Contact forces on a line: energy bounds for AABBC with masses 3 : 1 : 1

Particles on a continuous line, at zero total momentum, have H = Σpᵢ²/2mᵢ − Σgᵢⱼ δ(xᵢ − xⱼ), with ħ = 1, masses m_A = 3, m_B = 1 and m_C = 1, and couplings g_AA = −1, g_AB = 1, g_AC = 4, g_BB = 0 and g_BC = 1. Like particles are bosons. Bound the bottom E of the spectrum of AABBC, and test its stability.

Bounds given as decimals are rounded outwards (lower ones down, upper ones up), and decimal values of ε down. Percentages come from the printed numbers.

Pairs. If the kinetic energy is shared out as Σaᵢⱼpᵢⱼ², with pᵢⱼ conjugate to xᵢ − xⱼ, each attractive pair contributes at least −g²/4a. With μ the reduced mass, the naive a = 1/(8μ) drops the pairs' overall motion, and Hall and Post's a = (mᵢ + mⱼ)/(2μΣm) does not. Their optimized version also mixes spectators' momenta into each pᵢⱼ (particles are numbered alphabetically). Percentages are gaps to the best upper bound, relative to its size.
The attractive pairs AB, AC and BC get a = (1/6, 1/6, 1/4) and E ≥ 4 × (−3/2) + 2 × (−24) + 2 × (−1) = −56 (236%), or a = (8/27, 8/27, 2/9) and E ≥ 4 × (−27/32) + 2 × (−27/2) + 2 × (−9/8) = −261/8 (96%). With p₁₃ = (p₁ − p₃)/2 + (55/166)p₂ + (29/83)p₄ + (31/83)p₅, p₁₅ = (p₁ − p₅)/2 − (1/26)p₂ + (5/52)(p₃ + p₄) and p₃₅ = (p₃ − p₅)/2 − (57/176)(p₁ + p₂) − (53/176)p₄, the shares can be a = (0.2271, 0.5292, 0.2655), rounded down, and E ≥ −21.41 (28%).

Orderings. Cut space into the orderings of the particles, and split each contact's g into shares y and y′ for the two orderings that meet there. In one ordering, give the particles numbers u that step up by y from left to right. Completing the squares |∂ᵢΨ + 2mᵢuᵢΨ|², with Σmu shifted to 0, absorbs those shares and leaves the energy ε = −2[Σmu² − (Σmu)²/Σm], so E ≥ min ε. One choice is y = g/2. Another is Barta's, 2mᵢuᵢ = −∂ᵢ ln ψ for ψ = exp(−Σκᵢⱼ|xᵢ − xⱼ|) with κ = μg, and then ε is ψ's local energy. Mirror images are counted together.
Here κ = −3/2 (AA), 3/4 (AB), 3 (AC), 0 (BB) and 1/2 (BC).
ordering | ε for y = g/2 | 2mu from ψ | its ε
AABBC | −16/9 | −3, −6, 1, 1, 7 | −33
AABCB | −4 | −3, −6, 1, 6, 2 | −28
AACBB | −166/9 | −3, −6, 5, 2, 2 | −24
ABABC | −73/9 | −3, −1/2, −9/2, 1, 7 | −30
ABACB | −241/9 | −3, −1/2, −9/2, 6, 2 | −25
ABBAC | −127/9 | −3, −1/2, −1/2, −3, 7 | −111/4
ABBCA | −271/9 | −3, −1/2, −1/2, 1, 3 | −15/4
ABCAB | −337/9 | −3, −1/2, 0, 3/2, 2 | −4
ABCBA | −13 | −3, −1/2, 0, 1/2, 3 | −13/4
ACABB | −607/9 | −3, −1, 0, 2, 2 | −6
ACBAB | −313/9 | −3, −1, 1/2, 3/2, 2 | −9/2
BAABC | −2 | −2, −3/2, −9/2, 1, 7 | −123/4
BAACB | −14 | −2, −3/2, −9/2, 6, 2 | −103/4
BABAC | −17 | −2, −3/2, −1/2, −3, 7 | −57/2
BACAB | −73 | −2, −3/2, 0, 3/2, 2 | −19/4
BBAAC | −61/9 | −2, −2, 0, −3, 7 | −30
Halving is limited by BACAB, where u = (0, 1/2, 5/2, 9/2, 5) and E ≥ −2[371/4 − (45/2)²/9] = −73 (338%). Barta's choice is limited by AABBC, and gives E ≥ −33 (98%).

Best shares. Maximizing min ε, with y + y′ ≥ g at each contact, is a convex problem, whose solution is rounded here. The last column compares its multipliers with the orderings' probabilities in the best one-term trial state, each rounded so that they add up to 1.
ordering | y | ε | probability
AABBC | −0.5, 1.06, 0, 2.33 | −18.06 | 0.019 / 0.014
AABCB | −0.5, 0.99, 2.19, −1.33 | −17.97 | 0.047 / 0.038
AACBB | −0.5, 3, −1.19, 0 | −17.96 | 0.088 / 0.068
ABABC | 0.32, −0.06, 0.75, 2.3 | −18.04 | 0.028 / 0.023
ABACB | 0.33, 0.01, 2.77, −1.3 | −18.08 | 0.068 / 0.062
ABBAC | 0.51, 0, 0.25, 2.67 | −17.98 | 0.032 / 0.030
ABBCA | 0.59, 0, 0.46, 1.33 | −18.08 | 0.021 / 0.035
ABCAB | 0.53, 0.36, 1.23, 0.36 | −18.03 | 0.056 / 0.085
ABCBA | 0.64, 0.54, 0.54, 0.64 | −17.88 | 0.011 / 0.019
ACABB | 0.85, 1, 0.64, 0 | −18.01 | 0.082 / 0.103
ACBAB | 1.14, 0.64, 0.36, 0.41 | −18.01 | 0.054 / 0.080
BAABC | 0.68, −0.5, 0.9, 2.38 | −17.98 | 0.064 / 0.052
BAACB | 0.67, −0.5, 3.08, −1.38 | −18.02 | 0.167 / 0.140
BABAC | 0.49, 0.21, 0.1, 2.86 | −18.01 | 0.079 / 0.068
BACAB | 0.47, 0.92, 0.92, 0.47 | −17.89 | 0.069 / 0.096
BBAAC | 0, 0.79, −0.5, 3.15 | −18.01 | 0.115 / 0.087
So E ≥ −18.08, and with six decimals in y, E ≥ −18.00 (8.0%, 0.1 s).

Upper bounds. The state exp(−Σ c × gap between neighbours) is continuous if each rate c depends only on the two groups that the gap separates, and an ordering then has weight Π1/c, as does its mirror image.
Barta's ψ has c = 3 (A|ABBC), 2 (B|AABC), 7 (C|AABB), 9 (AA|BBC), 7/2 (AB|ABC), 4 (AC|ABB), 4 (BB|AAC) and 8 (BC|AAB), and the weighted mean of its ε gives E ≤ −13.66. Rates (5, 2.2, 5.9, 8.7, 5.4, 5.7, 4.2, 7.4) give −16.24, and a sum of six such terms gives −16.67 (11 s).

Result. The same method bounds the fragments, whose energies are the break-up thresholds. For the whole cluster, −18.00 ≤ E ≤ −16.67. The thresholds obey E(AABC) ≥ −15.54, E(AAC) + E(BB) ≥ −13.25, E(ABBC) ≥ −8.60 and E(ABC) + E(AB) ≥ −7.66, and the rest are no lower than the last, so AABBC is stable by at least 1.1.